A bulk donor with Rashba coupling, in a Zeeman field

In effective atomic units, H = ½p² + 0.6(σ_xp_y − σ_yp_x) − σ_z − 1/r, with Pauli matrices σ. Enclose E, the lowest level with J_z = L_z + σ_z/2 = 3/2 and even parity in z, in the 3D continuum.

Bounds are rounded outwards (lower ones down, upper ones up). Gaps and percentages come from the printed numbers.

Without the attraction, H₀ has the lowest band ½p² − √((0.6p_y)² + (0.6p_x)² + 1²). At its minimum the spin lies along the field, and the energy is E₀ = −1.

Absorbing the coupling into a matrix gauge field costs at most (0.36 + 0.36)/2, so the diamagnetic inequality gives E ≥ −0.5 − 0.36 − 1 = −1.86. Giving 0.335p² to the attraction puts its lowest level in this sector, n = 2, at −0.125/0.67. Then the band of H₀ − 0.335p² starts at −0.6²/0.66 − 0.33·1²/0.72 = −265/264. Together, E ≥ −1.1904. From above, the trial function r e^(−λr) with nℓ, m, spin = 2p, 1, ↑ has ⟨H⟩ = 0.5λ² − 0.5λ − 1, and λ = 0.5 gives E ≤ −1.125.

To prove E ≥ ε, show that H − ε has no negative eigenvalue. For a share t of the kinetic energy, write H − ε = [t(p² + λ²)/2 − 1/r] + W. The bracket is diagonal in the Sturmians, which are Coulomb functions with the common exponent λ and ⟨1/r⟩ = 1. Its entries are tλn − 1, with n = radial nodes + ℓ + 1, so only the first few are negative. If W ≥ 0, then W ≥ WP(PWP)⁻¹PW for any projector P (Aronszajn), and with P on a few Sturmians that leaves a finite matrix. For one function φ, with w = ⟨s, Wφ⟩ on each Sturmian s, the determinant changes sign, so that one negative eigenvalue is lifted, if ⟨φ, Wφ⟩ + Σw²/(tλn − 1) < 0. Sturmians left out of a table have w = 0.

Take t = 0.7, λ = 0.7 and ε = −1.189. Then the band of H₀ − 0.35p² starts at −0.6²/0.6 − 0.3·1²/0.72 = −61/60. That is at least ε + tλ²/2 = −1.0175, so W ≥ 0. For the single Sturmian φ with nℓ, m, spin = 2p, 1, ↑,
  Wφ = [0.42/r + 0.944 + 0.6(σ_xp_y − σ_yp_x) − σ_z]φ.
The table has each operator's element between s and φ at λ = 1. By scaling, w is their sum with the weights 0.944/0.7 ≈ 1.3486, 0.6 and −1/0.7 ≈ −1.4286, plus 0.42 for s = φ.
s (nℓ, m, spin) | overlap | σ_xp_y − σ_yp_x | σ_z | w | tλn − 1 | w²/(tλn − 1)
2p, 1, ↑ | 2 | 0 | 2 | 0.2600 | −0.02 | −3.380
3p, 1, ↑ | −1 | 0 | −1 | 0.08000 | 0.47 | 0.01362
3d, 2, ↓ | 0 | −2 | 0 | −1.200 | 0.47 | 3.064
The last column and ⟨φ, Wφ⟩ = 0.2600 add up to −0.042 < 0. That lifts the bracket's only negative entry, so E ≥ −1.189.

A mixture φ = Σ c·s does better, at t = 0.67, λ = 0.7 and ε = −1.171. Then the band of H₀ − 0.335p² starts at −0.6²/0.66 − 0.33·1²/0.72 = −265/264. That covers ε + tλ²/2 = −1.00685. With ⟨X⟩ for ⟨s, Xφ⟩ at λ = 0.7,
  w = ⟨s, Wφ⟩ = 0.231·n·c + 0.926⟨1⟩ + 0.6⟨σ_xp_y − σ_yp_x⟩ − ⟨σ_z⟩.
s (nℓ, m, spin) | c | ⟨1⟩ | ⟨σ_xp_y − σ_yp_x⟩ | ⟨σ_z⟩ | w | tλn − 1 | w²/(tλn − 1)
2p, 1, ↑ | 8 | 25.714 | −2.0000 | 25.714 | 0.5932 | −0.062 | −5.676
3p, 1, ↑ | −2 | −20.00 | 0 | −20.00 | 0.09400 | 0.407 | 0.022
3d, 2, ↓ | 1 | 4.2857 | −16.000 | −4.2857 | −0.6527 | 0.407 | 1.047
4p, 1, ↑ | 0 | 4.518 | 0.6325 | 4.518 | 0.04517 | 0.876 | 0.0023
4d, 2, ↓ | 0 | −1.74964 | 4.89898 | 1.74964 | −0.4304 | 0.876 | 0.2115
4f, 1, ↑ | 0 | 0 | −0.7746 | 0 | −0.4648 | 0.876 | 0.2466
Here Σ cw = 3.905 and the last column sums to −4.147. Their total is negative, so E ≥ −1.171.

Now P takes all Sturmians with n ≤ N. The upper bound is Rayleigh–Ritz's in the same shells, with its own λ, and both are checked in interval arithmetic.
N | functions | λ | t | lower | upper | gap/binding | seconds, given λ
2 | 1 | 0.75 | 0.653 | −1.185 | −1.125 | 0.36 | 0.01
3 | 3 | 0.85 | 0.47 | −1.1699 | −1.1669 | 0.018 | 0.009
4 | 6 | 0.7 | 0.67 | −1.16875 | −1.16810 | 0.0039 | 0.009
6 | 15 | 0.8 | 0.52 | −1.1684029 | −1.1683927 | 6.1e-5 | 0.009
8 | 28 | 1 | 0.33 | −1.16839597 | −1.16839582 | 8.9e-7 | 0.01
The binding energy obeys 0.16839582 ≤ E₀ − E ≤ 0.16839597, and relative gaps use its lower end. The earlier lower bounds fall short of the best upper one by 411% (diamagnetic inequality), 13% (shared kinetic energy), 12% (one-function projection) and 1.5% (mixture).

Perturbation theory from −1/8 adds −1 at first order, and −0.72 (ℓ = 2) at second order. Its total, −1.845, is below the best lower bound by 402% of the binding energy.

Keeping only the lowest angular momenta, at N = 6 and the same λ, with t searched afresh:
max ℓ | its weight in ψ at N = 8 (uncertified) | lower | upper
1 | 0.9702 | −1.196 | −1.124
2 | 0.0243 | −1.16924 | −1.1672
3 | 0.0054 | −1.16885 | −1.16820
4 | 1.0e-4 | −1.1684049 | −1.168385

The best Ritz function's moments (uncertified), with the first trial's in brackets, are ⟨1/r⟩ ≈ 0.324 (0.250), ⟨r⟩ ≈ 3.81 (5.00), ⟨σ_xp_y − σ_yp_x⟩ ≈ −0.183 (0) and ⟨σ_z⟩ ≈ 0.951 (1.00).

Other levels, bounded the same way:
sector | level | lower | upper | level − E ≥ | ≤
J_z = 1/2, even in z | 1 | −1.59028 | −1.59027 | −0.42189 | −0.42187
J_z = −1/2, even in z | 1 | −1.18569 | −1.18568 | −0.01730 | −0.01728
J_z = −3/2, even in z | 1 | −1.08134 | −1.08133 | 0.08705 | 0.08707

The sector's lowest level of H + gσ_z is concave in g, and its slope is the mean ⟨σ_z⟩. So the chords between lower bounds at ±g and E ≤ −1.16839582 enclose that mean.
g | lower at g | lower at −g | mean ≥ | ≤
0.3 | −0.88958193 | −1.45729817 | 0.929 | 0.964
0.03 | −1.13991046 | −1.19697441 | 0.9495 | 0.9527
0.003 | −1.16554311 | −1.17124977 | 0.95090 | 0.95132